Bottom of the lowest band, from local energies, in a face-centred cubic lattice with space group Fm3̄m

A particle in the infinite continuum has H = −∇² + V, where

V = 2 C₁ − 0.2 C₂
C₁ = cos x cos y cos z
C₂ = cos(2x + 2y) + cos(2x − 2y) + cyclic

Lengths are in units of a/2π and energies of (2πħ/a)²/2m, for a cube of side a. Reciprocal vectors G = (h, j, l) have integer entries that are all even or all odd, and |G|² = h² + j² + l². Bound the least energy E₀, which is measured from V's mean. “+ cyclic” adds the two images, under x → y → z → x, of all the terms before it in its sum.

Bounds are rounded outwards (lower ones down, upper ones up). Percentages come from the printed numbers.

Term by term, V ≥ v = −(2×1 + 0.2×6) = −3.2. To improve on E₀ ≥ −3.2, write H = (∇ + ∇S)†·(∇ + ∇S) + ε, with S real and periodic. Here ε = V + ∇²S − |∇S|² is the local energy of exp(−S). The first term is nonnegative and annihilates exp(−S), so min ε ≤ E₀ ≤ max ε (Barta).

Build S from C₁ and C₂. Each symmetrized wave C below has −∇²C = tC, so its coefficient in ∇Cᵢ·∇Cⱼ is that in CᵢCⱼ times (tᵢ + tⱼ − t)/2.

wave | t | size at most
C₁ | 3 | 1
C₂ | 8 | 6
C₃ = cos 2x + cos 2y + cos 2z | 4 | 3
C₄ = cos 3x cos y cos z + cyclic | 11 | 3
C₅ = cos 2x cos 2y cos 2z | 12 | 1
C₆ = cos 4x + cos 4y + cos 4z | 16 | 3
C₇ = cos 3x cos 3y cos z + cyclic | 19 | 3
C₈ = cos 4x cos 2y cos 2z + cyclic | 24 | 3
C₉ = cos(4x + 4y) + cos(4x − 4y) + cyclic | 32 | 6

C₁² = 1/8 + (1/8) C₃ + (1/16) C₂ + (1/8) C₅, so |∇C₁|² = 3/8 + (1/8) C₃ − (1/16) C₂ − (3/8) C₅
C₁C₂ = (3/2) C₁ + C₄ + (1/2) C₇, so ∇C₁·∇C₂ = 6 C₁ − 2 C₇
C₂² = 3 + 2 C₂ + 2 C₆ + 4 C₈ + (1/2) C₉, so |∇C₂|² = 24 + 8 C₂ − 16 C₈ − 4 C₉

For S = s₁C₁ + s₂C₂, ε has mean −0.375 s₁² − 24 s₂², and its terms include C₁ times 2 − 3 s₁ − 12 s₁s₂ and C₂ times −0.2 − 8 s₂ + 0.0625 s₁² − 8 s₂².

The coefficients 2/3 and −0.025 would make ∇²S cancel V. Tuned for a term-by-term estimate, S = 0.73 C₁ − 0.021 C₂ gives
ε = −0.2104215 − 0.00604 C₁ − 0.00222175 C₂ − 0.0666125 C₃ + 0.1998375 C₅ − 0.06132 C₇ + 0.007056 C₈ + 0.001764 C₉.
The waves add up to at most 0.6348 in size, so E₀ ≥ −0.846.

Tuned for the true minimum, S = 0.69 C₁ − 0.017 C₂ gives
ε = −0.1854735 + 0.07076 C₁ − 0.03655575 C₂ − 0.0595125 C₃ + 0.1785375 C₅ − 0.04692 C₇ + 0.004624 C₈ + 0.001156 C₉.
At (0, 0, 0), ε ≈ −0.454, and subdivision proves −0.481 ≤ ε ≤ 0.13 everywhere.

Since min ε is concave in S, it can be maximized numerically, and then proved by subdivision. The listed waves join S in order of their terms' sizes in the last ε above. The shortfall is measured from the upper end of −0.220796 ≤ E₀ ≤ −0.220795, which Ritz's method and a Schur complement give in 903 fully symmetric functions (the ground state is positive, so it has that symmetry).

waves in S | rounded coefficients of C₁, C₂ | E₀ ≥ | relative shortfall | time
C₁ and C₂ | 0.70, −0.017 | −0.478 | 116% | 0.1 s
+ C₃, C₅ | 0.72, −0.021 | −0.306 | 39% | 2.7 s
+ C₇, C₈, C₉ | 0.74, −0.020 | −0.264 | 20% | 0.7 s
+ C₄, C₆ | 0.74, −0.021 | −0.242 | 9.6% | 0.8 s
+ 9 more from the previous row's ε | 0.74, −0.021 | −0.22141 | 0.28% | 1.3 s

Add one wave to C₁ and C₂ and optimize again, for six of the seven others. C₃ with a rounded coefficient of −0.043 gives E₀ ≥ −0.453 (removing 9.7% of the shortfall), C₄ with −0.0071 gives −0.437 (16%), C₅ with 0.024 gives −0.360 (46%), C₇ with −0.0025 gives −0.398 (31%), C₈ with 0.0035 gives −0.414 (25%) and C₉ with −0.00044 gives −0.470 (3.1%).

Second-order perturbation theory gives −2²×(1/8)/3 − 0.2²×3/8 ≈ −0.1817, which is provably too high, by about 18% of |E₀|.